Positive kernels for the spin-1 chain with XX couplings 4/(r + 1)²

Each site n ∈ ℤ has a spin Sₙ of length 1 (ħ = 1), and

H = Σₙ Σᵣ J(r) (SˣₙSˣₙ₊ᵣ + SʸₙSʸₙ₊ᵣ),

with J(r) = 4/(r + 1)² for every r ≥ 1. Bound the ground-state energy per site, e, with no cut-off on the range.

Bounds are rounded outwards (lower ones down, upper ones up), and each term of a lower bound is rounded down. Gaps and percentages come from the printed numbers.

For a block of ℓ adjacent spins with total spin T, let Q(ℓ) = (Tˣ)² + (Tʸ)² ≥ 0. Summed over positions, it holds each pair at distance r < ℓ with weight 2(ℓ − r), and each [(Sˣₙ)² + (Sʸₙ)²] with weight ℓ. Since J = 1, 4/9, 1/4, 4/25, 1/9, 4/49, … is convex, the numbers a(ℓ) = [J(ℓ − 1) − 2J(ℓ) + J(ℓ + 1)]/2 are positive: a(4) = 37/1800, a(5) ≈ 0.00971, a(6) ≈ 0.00517, a(7) ≈ 0.00301, …. Per site, the sum of a(ℓ)Q(ℓ) over ℓ ≥ 4 is ½G(0) [(Sˣₙ)² + (Sʸₙ)²] + Σᵣ G(r) [SˣₙSˣₙ₊ᵣ + SʸₙSʸₙ₊ᵣ], where G equals J for r ≥ 3 and continues inwards along a straight line, G(2) = 17/50, G(1) = 43/100 and G(0) = 13/25. G is called a positive kernel because this operator is nonnegative.

Taking that operator out of H leaves J − G = 57/100 at r = 1 and 47/450 at r = 2, and the self-energy −(13/50) [(Sˣₙ)² + (Sʸₙ)²]. This is the sum of the translates of

K = (57/200) (Sˣ₁Sˣ₂ + Sʸ₁Sʸ₂ + Sˣ₂Sˣ₃ + Sʸ₂Sʸ₃) + (47/450) (Sˣ₁Sˣ₃ + Sʸ₁Sʸ₃) − (13/150) [(Sˣ₁)² + (Sʸ₁)² + (Sˣ₂)² + (Sʸ₂)² + (Sˣ₃)² + (Sʸ₃)²],

and so at least K's lowest level per site. The sectors of K begin at −1.001904 for total Sᶻ = 0 (7 states), −0.936 for ±1 (6), −0.701 for ±2 (3) and −0.26 for ±3 (1). So e ≥ −1.002.

A matrix-product state of bond dimension 24, with blocks of over 49 spins bounded piecewise by Cauchy–Schwarz, gives e ≤ −0.854. It has ⟨Q(4)⟩ = 1.24, ⟨Q(5)⟩ = 1.89, ⟨Q(6)⟩ = 1.59, ⟨Q(7)⟩ = 2.14 and ⟨Q(12)⟩ = 2.57. Its Σ a(ℓ)⟨Q(ℓ)⟩ over 4 ≤ ℓ ≤ 49 is 0.075, which is 51% of the gap from −0.854 down to −1.002.

Using only blocks with ℓ ≥ 6 gives G(0), …, G(4) ≈ 0.258503, 0.2290, 0.1995, 0.1701, 0.1406, so J − G ≈ 0.7710, 0.2449, 0.0799, 0.0194. Sharing each remaining term unevenly among its copies on five spins gives

K = 0.2 (Sˣ₁Sˣ₂ + Sʸ₁Sʸ₂) + 0.18 (Sˣ₂Sˣ₃ + Sʸ₂Sʸ₃) + 0.191 (Sˣ₃Sˣ₄ + Sʸ₃Sʸ₄) + 0.2 (Sˣ₄Sˣ₅ + Sʸ₄Sʸ₅) + 0.12 (Sˣ₁Sˣ₃ + Sʸ₁Sʸ₃) + 0.0049 (Sˣ₂Sˣ₄ + Sʸ₂Sʸ₄) + 0.12 (Sˣ₃Sˣ₅ + Sʸ₃Sʸ₅) + 0.04 (Sˣ₁Sˣ₄ + Sʸ₁Sʸ₄) + 0.0399 (Sˣ₂Sˣ₅ + Sʸ₂Sʸ₅) + 0.0194 (Sˣ₁Sˣ₅ + Sʸ₁Sʸ₅) + 0.04 [(Sˣ₁)² + (Sʸ₁)²] − 0.14 [(Sˣ₂)² + (Sʸ₂)²] + 0.0707 [(Sˣ₃)² + (Sʸ₃)²] − 0.14 [(Sˣ₄)² + (Sʸ₄)²] + 0.04 [(Sˣ₅)² + (Sʸ₅)²].

The lowest sectors of K begin at −0.9068 for total Sᶻ = 0, −0.905 for ±1, −0.863 for ±2 and −0.752 for ±3. So e ≥ −0.9068 − 0.0003 (rounding of the couplings) = −0.9071.

Below, couplings that fit in a cluster are bounded by minimizing over density matrices with equal left and right marginals. The longer ones are each set to their least value, about −1.414 J(r), or absorbed in a kernel that equals J at those distances. It is the straight line, or an optimized one that may hold any squares of weighted sums of 25 adjacent spins. A gap is the distance to −0.854 as a fraction of |e| ≈ 0.854.

spins | ΣJ beyond the cluster | bond by bond | gap | straight line | gap | optimized | gap | its time
3 | 1.1 | −2.569 | 201% | −0.975 | 14% | −0.936 | 9.6% | 0.1 s
4 | 0.89 | −2.284 | 167% | −0.948 | 11% | −0.924 | 8.2% | 0.2 s
5 | 0.73 | −1.938 | 127% | −0.905 | 6.0% | −0.890 | 4.2% | 0.7 s

Altogether −0.890 ≤ e ≤ −0.854. The lower bound comes from the table's optimized entry for five spins, by a separate certificate that is not printed. On five spins the optimized kernel leaves a gap of 0.036, 30 times smaller than the 1.084 from bounding far bonds one by one. The kernels there, and the uncertified means of SˣₙSˣₙ₊ᵣ + SʸₙSʸₙ₊ᵣ, are:

r | J | straight-line G | optimized G | mean with the optimized G | in the trial state
0 | – | 0.26 | 0.19 | – | –
1 | 1.0 | 0.23 | 0.17 | −1.126 | −1.090
2 | 0.44 | 0.20 | 0.15 | 0.869 | 0.758
3 | 0.25 | 0.17 | 0.13 | −0.848 | −0.631
4 | 0.16 | 0.14 | 0.12 | 0.924 | 0.538